Stacking of close-packed layers, with V₂, V₃, V₅ and V₆

An infinite stack of close-packed layers has each layer in position A, B or C, unlike the one below. Let δₖ be 1 if layers i − k and i have the same position, and 0 otherwise. The energy is the sum over i of w = V₂δ₂ + V₃δ₃ + V₅δ₅ + V₆δ₆. Bound the least energy per layer, E₀, over all sequences, for (V₂, V₃, V₅, V₆) = (2, −1, −1, 2), (2, 1, 2, 1) and (3, 4, 5, −5).

Call a layer h if its two neighbours have the same position, and c otherwise. Then δ₂ = 1 after h, δ₃ = 1 after cc, δ₅ = 1 after ccch, cchh, chhc, hccc or hhcc and δ₆ = 1 after ccccc, cchcc, chcch, chchh, chhhc, hcchc, hchch, hchhh, hhchc, hhhch or hhhhh. A sequence is a walk v → v′ on 16 states, the last four symbols, and w(x) is the cost of appending x. For any function u, u(v′) − u(v) telescopes, so E₀ ≥ min [w + u(v′) − u(v)] over all steps. Any cycle's mean cost is an upper bound, and the best u reaches the minimum mean cycle.

For (2, −1, −1, 2), no step is cheaper than appending c to chcc, so E₀ ≥ −1 − 1 = −2. Howard's policy iteration chooses one step p from each state, at first the cheapest. It keeps the best cycle, reroutes the states that miss it, and solves u(v) = w − (cycle mean) + u(v′) along p. The next round takes the steps of least w + u(v′). The table gives each round's p, after rerouting, and its u.

v | w(c) | w(h) | p₁ | u₁ | p₂ | u₂ | p₃ | u₃ | p₄ | u₄
cccc | 1 | 1 | c | 0 | h | 2 | h | 0 | h | 0
ccch | 0 | 1 | c | −6 | h | 1 | h | −5/3 | h | −5/3
cchc | 1 | 2 | c | −5 | h | 6 | h | 4/3 | c | 0
cchh | −1 | 2 | c | −10 | c | 0 | c | −10/3 | c | −10/3
chcc | −2 | 4 | c | −5 | h | 5 | c | −5/3 | c | −5/3
chch | 0 | 4 | c | −8 | c | 4 | c | −4/3 | c | −4/3
chhc | −2 | 2 | c | −8 | c | 1 | c | −3 | c | −3
chhh | 2 | 2 | c | −7 | h | 3 | h | 1/3 | c | −1/3
hccc | −1 | 1 | c | −2 | h | 2 | c | −1/3 | c | −1/3
hcch | 2 | 1 | h | −10 | h | 1 | h | −5/3 | h | −5/3
hchc | −1 | 4 | c | −7 | c | 4 | c | −2 | c | −2
hchh | −1 | 4 | c | −10 | c | 0 | c | −10/3 | c | −10/3
hhcc | −2 | 2 | c | −5 | h | 3 | c | −5/3 | c | −5/3
hhch | 2 | 2 | c | −6 | h | 2 | h | −2/3 | h | −2/3
hhhc | −2 | 4 | c | −8 | c | 1 | c | −3 | c | −3
hhhh | 0 | 4 | c | −9 | c | 1 | c | −7/3 | c | −7/3

Gaps are relative to the full range of the energy per layer, from the minimum to the maximum mean cycle, 14/3.
Round 1: repeating (c) = 3C gives E₀ ≤ 1. The worst step, cccc → ccch, gives E₀ ≥ 1 − 6 = −5, a gap of 129%.
Round 2: repeating (cchh) = 12R gives E₀ ≤ 0. The worst step, chcc → hccc, gives E₀ ≥ −2 + 2 − 5 = −5, a gap of 107%.
Round 3: repeating (hhcccc) = 18R gives E₀ ≤ −2/3. The worst step, cchc → chcc, gives E₀ ≥ 1 − 5/3 − 4/3 = −2, a gap of 29%.
Round 4: repeating (hhcccc) = 18R gives E₀ ≤ −2/3. Take u = u₄. Then no excess Δ = w + u(v′) − u(v) + 2/3 is negative:

v | u | Δ(c) | Δ(h)
cccc | 0 | 5/3 | 0
ccch | −5/3 | 7/3 | 0
cchc | 0 | 0 | 4/3
cchh | −10/3 | 0 | 17/3
chcc | −5/3 | 0 | 14/3
chch | −4/3 | 0 | 8/3
chhc | −3 | 0 | 5
chhh | −1/3 | 0 | 2/3
hccc | −1/3 | 0 | 1/3
hcch | −5/3 | 13/3 | 0
hchc | −2 | 0 | 16/3
hchh | −10/3 | 0 | 23/3
hhcc | −5/3 | 0 | 8/3
hhch | −2/3 | 4/3 | 0
hhhc | −3 | 0 | 7
hhhh | −7/3 | 0 | 14/3

Δ vanishes along cchh → chhc → hhcc → hccc → cccc → ccch → cchh, which repeats (cccchh), the polytype 18R with layers ABCABCBCABCACABCAB, so E₀ = (2V₂ + 3V₃ + 5V₅)/6 = −2/3. No other cycle ties. A cheapest fault, …(cccchh) ccchh (cccchh)…, pays 1/3 on hccc → ccch. Now vary V₃ alone. As E₀ is concave, certificates at the crossings and limits (not shown) prove the whole table.

a ground state | E₀ | range
(c) = 3C | 2 + V₃ | V₃ ≤ −13/3
(cccchh) = 18R | (3V₃ − 1)/6 | −13/3 ≤ V₃ ≤ −1/3
(ccchh) = 5H | (2V₃ − 1)/5 | −1/3 ≤ V₃ ≤ 3
(chh) = 9R | 1 | V₃ ≥ 3

For (2, 1, 2, 1), no step is cheaper than appending c to ccch, so E₀ ≥ 0.

v | w(c) | w(h) | p₁ | u₁ | p₂ | u₂ | p₃ | u₃ | p₄ | u₄
cccc | 2 | 4 | c | 0 | h | 3/2 | h | 3/2 | h | 6/5
ccch | 0 | 4 | c | −2 | c | −1 | c | −1 | c | −7/5
cchc | 2 | 2 | c | 0 | h | 1/2 | h | 1/2 | h | 0
cchh | 2 | 2 | c | −2 | c | 2 | c | 2 | h | 8/5
chcc | 3 | 3 | c | 0 | c | 5/2 | h | 3/2 | h | 6/5
chch | 0 | 3 | c | −3 | c | 0 | c | 0 | c | −3/5
chhc | 3 | 2 | h | −2 | h | 3/2 | h | 3/2 | h | 1
chhh | 1 | 2 | c | −1 | h | 3/2 | h | 1 | h | 1
hccc | 1 | 4 | c | −1 | c | 1 | c | 1 | c | 4/5
hcch | 1 | 4 | c | −1 | c | 0 | c | 0 | c | −2/5
hchc | 1 | 3 | c | −1 | h | 3/2 | h | 3/2 | c | 4/5
hchh | 2 | 3 | c | −2 | c | 2 | c | 2 | c | 8/5
hhcc | 3 | 2 | h | −1 | h | 1/2 | h | 1/2 | h | 1/5
hhch | 1 | 2 | c | −2 | c | 1 | c | 1 | c | 2/5
hhhc | 3 | 3 | c | 0 | h | 5/2 | c | 2 | c | 9/5
hhhh | 0 | 3 | c | −2 | c | 1 | c | 1/2 | c | 2/5

Gaps are relative to the full range, 9/5.
Round 1: repeating (c) = 3C gives E₀ ≤ 2. The worst step, cchc → chch, gives E₀ ≥ 2 − 3 = −1, a gap of 167%.
Round 2: repeating (ch) = 4H gives E₀ ≤ 3/2. The worst step, chcc → hcch, gives E₀ ≥ 3 − 5/2 = 1/2, a gap of 56%.
Round 3: repeating (ch) = 4H gives E₀ ≤ 3/2. A worst step, cchh → chhh, gives E₀ ≥ 2 + 1 − 2 = 1, a gap of 28%.
Round 4: repeating (hcchc) = 15R gives E₀ ≤ 7/5. Take u = u₄. Then no excess Δ = w + u(v′) − u(v) − 7/5 is negative:

v | u | Δ(c) | Δ(h)
cccc | 6/5 | 3/5 | 0
ccch | −7/5 | 0 | 28/5
cchc | 0 | 9/5 | 0
cchh | 8/5 | 0 | 0
chcc | 6/5 | 6/5 | 0
chch | −3/5 | 0 | 19/5
chhc | 1 | 4/5 | 0
chhh | 1 | 2/5 | 0
hccc | 4/5 | 0 | 2/5
hcch | −2/5 | 0 | 23/5
hchc | 4/5 | 0 | 1/5
hchh | 8/5 | 0 | 1
hhcc | 1/5 | 11/5 | 0
hhch | 2/5 | 0 | 9/5
hhhc | 9/5 | 0 | 1/5
hhhh | 2/5 | 0 | 8/5

Δ vanishes along chch → hchc → chcc → hcch → cchc → chch, which repeats (cchch), the polytype 15R with layers ABCACBCABACABCB, so E₀ = (2V₂ + V₃ + 2V₆)/5 = 7/5. No other cycle ties. A cheapest fault, …(cchch) ch (cchch)…, pays 1/5 on hchc → chch. Now vary V₅ alone.

a ground state | E₀ | range
(ccchh) = 5H | (6 + 5V₅)/5 | V₅ ≤ −3/10
(ccchch) = 18R | (3 + V₅)/3 | −3/10 ≤ V₅ ≤ 0
(cccchch) = 7H | (7 + 2V₅)/7 | 0 ≤ V₅ ≤ 7/5
(cchch) = 15R | 7/5 | V₅ ≥ 7/5

For (3, 4, 5, −5), no step is cheaper than appending c to chhh, so E₀ ≥ −5.

v | w(c) | w(h) | p₁ | u₁ | p₂ | u₂
cccc | −1 | 8 | h | 20 | h | 20
ccch | 0 | 8 | c | 9 | c | 9
cchc | −1 | 3 | h | 6 | h | 6
cchh | 5 | 3 | h | 4 | h | 4
chcc | 9 | −2 | h | 5 | h | 5
chch | 0 | −2 | h | 0 | h | 0
chhc | 9 | 3 | h | 5 | h | 5
chhh | −5 | 3 | c | −2 | c | −2
hccc | 4 | 8 | c | 27 | h | 20
hcch | −5 | 8 | c | 4 | c | 4
hchc | 4 | −2 | h | 1 | h | 1
hchh | 5 | −2 | h | −1 | h | −1
hhcc | 9 | 3 | h | 10 | h | 10
hhch | −5 | 3 | c | −1 | c | −1
hhhc | 9 | −2 | h | 0 | h | 0
hhhh | 0 | −2 | c | 3 | c | 3

Gaps are relative to the full range, 54/5.
Round 1: repeating (hhchch) = 6H gives E₀ ≤ −3. The worst step, hccc → ccch, gives E₀ ≥ 8 + 9 − 27 = −10, a gap of 65%.
Round 2: repeating (hhchch) = 6H gives E₀ ≤ −3. Take u = u₂. Then no excess Δ = w + u(v′) − u(v) + 3 is negative:

v | u | Δ(c) | Δ(h)
cccc | 20 | 2 | 0
ccch | 9 | 0 | 6
cchc | 6 | 1 | 0
cchh | 4 | 9 | 0
chcc | 5 | 27 | 0
chch | 0 | 4 | 0
chhc | 5 | 17 | 0
chhh | −2 | 0 | 11
hccc | 20 | 7 | 0
hcch | 4 | 0 | 11
hchc | 1 | 11 | 0
hchh | −1 | 14 | 0
hhcc | 10 | 22 | 0
hhch | −1 | 0 | 6
hhhc | 0 | 22 | 0
hhhh | 3 | 0 | 1

Δ vanishes along chhh → hhhc → hhch → hchc → chch → hchh → chhh, which repeats (chchhh), the polytype 6H with layers ABCBAB, so E₀ = (2V₂ + 3V₆)/3 = −3. No other cycle ties. A cheapest fault, …(chchhh) chchchhh (chchhh)…, pays 4 on chch → hchc. Now vary V₆ alone.

a ground state | E₀ | range
(chchhh) = 6H | 2 + V₆ | V₆ ≤ −1
(ch) = 4H | (3 + V₆)/2 | −1 ≤ V₆ ≤ 13/3
(chh) = 9R | 11/3 | V₆ ≥ 13/3